C–H stretches of methyl cyanate with 3 quanta

In methyl cyanate (SMILES COC#N), take 3 C–H bonds that share their C atom, and no other motion. With Δrᵢ a bond's extension and Morse parameters a = (1.91, 1.94, 1.94) Å⁻¹, let xᵢ = aᵢΔrᵢ ∈ ℝ, pᵢ = −i∂/∂xᵢ and yᵢ = 1 − exp(−xᵢ). Masses, angles and B3LYP/def2-SVP force constants, rounded, give in cm⁻¹

H = 66.1p₁² + 68.2(p₂² + p₃²) − 3.6(p₁p₂ + p₁p₃) − 3.64p₂p₃ + 38100y₁² + 35700(y₂² + y₃²) + 230(y₁y₂ + y₁y₃) + 300y₂y₃.

With eigenvalues E₀ ≤ E₁ ≤ … counted by multiplicity, enclose the cluster E₁₀ to E₁₉, in which the bonds share 3 quanta. All claims are about this model, not about experiment.

Bounds, including derived ones and the highest Ritz value, are rounded outwards (lower ones down, upper ones up), and the fraction paid for each cross term is rounded up. Percentages come from the printed numbers.

Uncoupled, the Morse levels are 3173.900(v + ½) − 66.1(v + ½)² for bond 1 and 3120.731(v + ½) − 68.2(v + ½)² for bonds 2, 3. In products of those states the cluster's diagonal energies are 13387.2 for |300⟩; 13595.1 for |210⟩, |201⟩; 13533.6 for |120⟩, |102⟩; 13670.6 for |111⟩; 13202.7 for |030⟩, |003⟩; 13476.6 for |021⟩, |012⟩. Moving one quantum gives elements such as ⟨300|H|210⟩ = −56.4, ⟨210|H|201⟩ = −32.8, ⟨210|H|120⟩ = −65.1, ⟨210|H|111⟩ = −47.7 and ⟨120|H|111⟩ = −44.7; for harmonic bonds 1 and 2 with a single quantum it would be −1.8·23.44 + 115/23.44 = −37.3, where 23.44 is the geometric mean of √(38100/66.1) and √(35700/68.2). The eigenvalues of this block are the usual local-mode estimate, and are not bounds.

To count levels, pay for each cross term out of its two squares (2|ab| ≤ a² + b²). That leaves 0.946 of the pᵢ² terms and (0.992, 0.991, 0.991) of the yᵢ² terms, so H is at least a sum of Morse oscillators with levels 3074.642(v + ½) − 62.5306(v + ½)² for bond 1 and 3021.612(v + ½) − 64.5172(v + ½)² for bonds 2, 3. It gives E₁₀ ≥ 12801.6, which is 370 too low. But it has just 20 states with at most 3 quanta, and the lowest of the others, |004⟩, proves E₂₀ ≥ 15307.1.

That is 1585 above the highest Ritz value in those 20 products, 13722.53, so Temple's inequality, with that Ritz vector's variance, gives E₁₉ ≥ 13712.99. For the other levels it would divide by spacings inside the cluster. Lehmann's method needs only the outer gap: if (H − λ)(H − 15307.1) is negative on a j-dimensional space, then E_(20−j) > λ. The table gives the distance between Lehmann's and Ritz's bounds before rounding (but with their floating-point margins), for three levels and for the widest in the cluster, which is also given relative to the cluster's spread of 548.

quanta in the basis | functions | E₀ | E₁₀ | E₁₉ | widest | widest/spread | time
≤ 3 | 20 | 0.0044 | 11 | 9.5 | 16 | 2.9% | 50 ms
≤ 5 | 56 | 5.4×10⁻⁵ | 1.8 | 1.4 | 2.2 | 0.40% | 80 ms
≤ 7 | 120 | 1.9×10⁻⁶ | 0.034 | 0.028 | 0.038 | 0.0069% | 200 ms
≤ 9 | 220 | 8.7×10⁻⁷ | 0.0013 | 0.00079 | 0.0014 | 0.00026% | 700 ms

The best enclosures are 4656.34693 ≤ E₀ ≤ 4656.34694 and the following. The last column is the Ritz state's weight on products with all quanta in one bond, uncertified.

level | enclosure | block's eigenvalue | which is | weight
E₁₀ | [13171.5384, 13171.5398] | 13175.18 | too high | 0.88
E₁₁ | [13180.9594, 13180.9609] | 13184.39 | too high | 0.94
E₁₂ | [13342.4404, 13342.4417] | 13346.47 | too high | 0.73
E₁₃ | [13398.2434, 13398.2449] | 13402.25 | too high | 0.20
E₁₄ | [13491.9859, 13491.9871] | 13495.60 | too high | 0.12
E₁₅ | [13496.5658, 13496.5671] | 13500.06 | too high | 0.05
E₁₆ | [13551.9706, 13551.9715] | 13554.34 | too high | 0.01
E₁₇ | [13626.3295, 13626.3306] | 13628.65 | too high | 0.06
E₁₈ | [13662.5141, 13662.5149] | 13664.63 | too high | 0.002
E₁₉ | [13719.8894, 13719.8903] | 13722.27 | too high | 0.01

The same calculation encloses the lower clusters. The lowest 3 levels of a cluster span [134.70, 134.71] with 1 quantum, [127.66, 127.67] with 2 and [170.90, 170.91] with 3.

Gaps and ratios use the printed bounds unless stated. Intermediate decimals and uncertified values are each rounded from full precision.